Handy–Bessis bounds for the well 2x⁴

A particle on the whole line has H = p² + V, with V = 2x⁴ and ħ = 2m = 1. Bound the lowest level, E₀.

Bounds, including derived ones, are rounded outwards (lower ones down, upper ones up). Widths come from the printed numbers.

The lowest state has no node, so μₜ = ∫xᵗψ dx are the moments of a positive measure. For a test function h, (H − E)h = R with
  R = −h″ + (2x⁴ − E)h.
At E = E₀, ∫Rψ dx = 0. Taking h = xᵗ for even t gives
  2μₜ₊₄ − Eμₜ − t(t − 1)μₜ₋₂ = 0
With μ₀ = 1, in terms of E and μ₂,
  μ₄ = 0.5E
  μ₆ = 1 + 0.5Eμ₂
  μ₈ = 0.25E² + 6μ₂
  μ₁₀ = 8E + 0.25E²μ₂
  μ₁₂ = 28 + 0.125E³ + 17Eμ₂

Their Hankel matrix must be positive. For instance,
  μ₄ − μ₂² = 0.5E − μ₂² ≥ 0
  μ₂μ₆ − μ₄² = −0.25E² + μ₂ + 0.5Eμ₂² ≥ 0
Where that fails, some h has R > 0, which the integral above forbids at E₀. At E = 1.1,
  h = x⁴ − 5x² + 8.2
  h″ = 12x² − 10
  R = 2x⁸ − 10x⁶ + 15.3x⁴ − 6.5x² + 0.98
R is positive, with minimum 0.15 at x ≈ ±0.536. As h > 0 too, the local energy E + R/h exceeds E, and E₀ > 1.1 (Barta).
At E = 1.54,
  h = x⁶ − 12x⁴ + 50x² − 66
  h″ = 30x⁴ − 144x² + 100
  R = 2x¹⁰ − 24x⁸ + 98.46x⁶ − 143.52x⁴ + 67x² + 1.64
R is positive, with minimum 0.67 at x ≈ ±1.08. Here h changes sign at x ≈ ±1.59. Kept only where h < 0, so that hR < 0, the test function is a trial state of energy below E, so E₀ < 1.54.
The table has the best bounds found as more moments are used, each with an exactly checked h. Diagonalization guides the search for E. The interval's width is relative to the first excitation energy, E₁ − E₀ ≈ 3.45.

moments up to | largest parity block | E₀ | width | seconds
x⁴ | 2 | ≥ −0.1 | — | 0.02
x⁶ | 2 | ≥ −0.1 | — | 0.02
x⁸ | 3 | ≥ 1.14 | — | 0.02
x¹⁰ | 3 | [1.14, 1.48] | 0.099 | 0.03
x¹² | 4 | [1.17, 1.46] | 0.084 | 0.03
x¹⁴ | 4 | [1.296, 1.46] | 0.048 | 0.03
x¹⁶ | 5 | [1.296, 1.344] | 0.014 | 0.03
x²⁰ | 6 | [1.3343, 1.3381] | 0.0011 | 0.04
x²⁴ | 7 | [1.33578, 1.3368] | 3.0×10⁻⁴ | 0.05
x²⁸ | 8 | [1.335953, 1.335995] | 1.2×10⁻⁵ | 0.06
x³² | 9 | [1.335962, 1.3359759] | 4.0×10⁻⁶ | 0.07
x⁴⁰ | 11 | [1.33597246, 1.33597265] | 5.5×10⁻⁸ | 0.1

Any positive factor may multiply both the measure and the test function, which changes the recursion. With moments up to x¹⁰, and factors scaled to the diagonalized state's size:

factor | E₀ | width
exp(−0.4x²) | [1.26, 1.60] | 0.099
exp(−x²) | [1.27, 1.361] | 0.026
exp(−2x²) | [1.317, 1.53] | 0.062

With the factor exp(−x²),
  R = −h″ + 4xh′ + (2x⁴ − 4x² + 2 − E)h
  2μₜ₊₄ − 4μₜ₊₂ + [2(2t + 1) − E]μₜ − t(t − 1)μₜ₋₂ = 0
At E = 1.25,
  h = x⁶ − 20x⁴ + 90x² + 244
  h′ = 6x⁵ − 80x³ + 180x
  h″ = 30x⁴ − 240x² + 180
  R = 2x¹⁰ − 44x⁸ + 284.75x⁶ − 237x⁴ + 51.5x² + 3
R is positive, with minimum 2.3 at x ≈ ±0.687. Also h > 0, so E₀ > 1.25.
At E = 1.4,
  h = x⁴ − 2.4x² − 7
  h′ = 4x³ − 4.8x
  h″ = 12x² − 4.8
  R = 2x⁸ − 8.8x⁶ + 12.2x⁴ − 4.64x² + 0.6
R is positive, with minimum 0.073 at x ≈ ±0.505. Here h changes sign at x ≈ ±2.03, so E₀ < 1.4.

moments up to | E₀ with this factor | width | seconds
x⁴ | ≥ −0.1 | — | 0.02
x⁶ | [1.12, 2.4] | 0.37 | 0.02
x⁸ | [1.12, 1.377] | 0.074 | 0.02
x¹⁰ | [1.27, 1.361] | 0.026 | 0.03
x¹² | [1.3342, 1.361] | 0.0078 | 0.02
x¹⁴ | [1.3342, 1.3379] | 0.0011 | 0.03
x¹⁶ | [1.3346, 1.33632] | 5.0×10⁻⁴ | 0.04
x²⁰ | [1.335947, 1.336018] | 2.1×10⁻⁵ | 0.06
x²⁴ | [1.3359718, 1.3359770] | 1.5×10⁻⁶ | 0.06
x²⁸ | [1.33597209, 1.33597258] | 1.4×10⁻⁷ | 0.05

Together, these bounds put E₀ in [1.33597246, 1.33597258].

Perturbation theory about the oscillator 4x², whose lowest state is exp(−x²), multiplies that state by 1 + h₁ + h₂ + …, with
  h₁ = (5x² − 2x⁴)/16
  h₂ = (30x² + 45x⁴ − 44x⁶ + 12x⁸)/1536
Its partial sums, of the terms as rounded, compare with the best bounds on E₀ as follows.

order | energy term | sum | (sum − nearer bound)/(E₁ − E₀)
0 and 1 | 1.375 | 1.3750000 | 0.011
2 | −0.0390625 | 1.3359375 | −1.0×10⁻⁵
3 | 5/2048 ≈ 0.0024414 | 1.3383789 | 7.0×10⁻⁴
4 | −805/131072 ≈ −0.0061417 | 1.3322372 | −0.0011
5 | ≈ 0.0107741 | 1.3430113 | 0.0020
6 | ≈ −0.0228057 | 1.3202056 | −0.0046

Let E* be the lowest level for odd states. With test functions x exp(−x²) h,
  R = −h″ + (4x − 2x⁻¹)h′ + (2x⁴ − 4x² + 6 − E)h
  2μₜ₊₄ − 4μₜ₊₂ + [2(2t + 3) − E]μₜ − t(t + 1)μₜ₋₂ = 0
  μ₄ = −3 + 0.5E + 2μ₂
  μ₆ = −3 + E − 3μ₂ + 0.5Eμ₂
  μ₈ = 27 − 5E + 0.25E² − 18μ₂ + 2Eμ₂
At E = 4.65,
  h = x⁶ − 10x⁴ + 16x² + 74
  h′ = 6x⁵ − 40x³ + 32x
  h″ = 30x⁴ − 120x² + 32
  R = 2x¹⁰ − 24x⁸ + 97.35x⁶ − 131.5x⁴ + 53.6x² + 3.9
R is positive, with minimum 1.3 at x ≈ ±1.02. Also h > 0, so E* > 4.65.
At E = 4.9,
  h = x⁴ − 1.5x² − 8
  h′ = 4x³ − 3x
  h″ = 12x² − 3
  R = 2x⁸ − 7x⁶ + 7.1x⁴ − 1.65x² + 0.2
R is positive, with minimum 0.090 at x ≈ ±0.382. Here h changes sign at x ≈ ±1.92, so E* < 4.9.
Moments up to x²⁸ put E* in [4.7872869, 4.78728853], and E* − E₀ in [3.45131432, 3.45131607].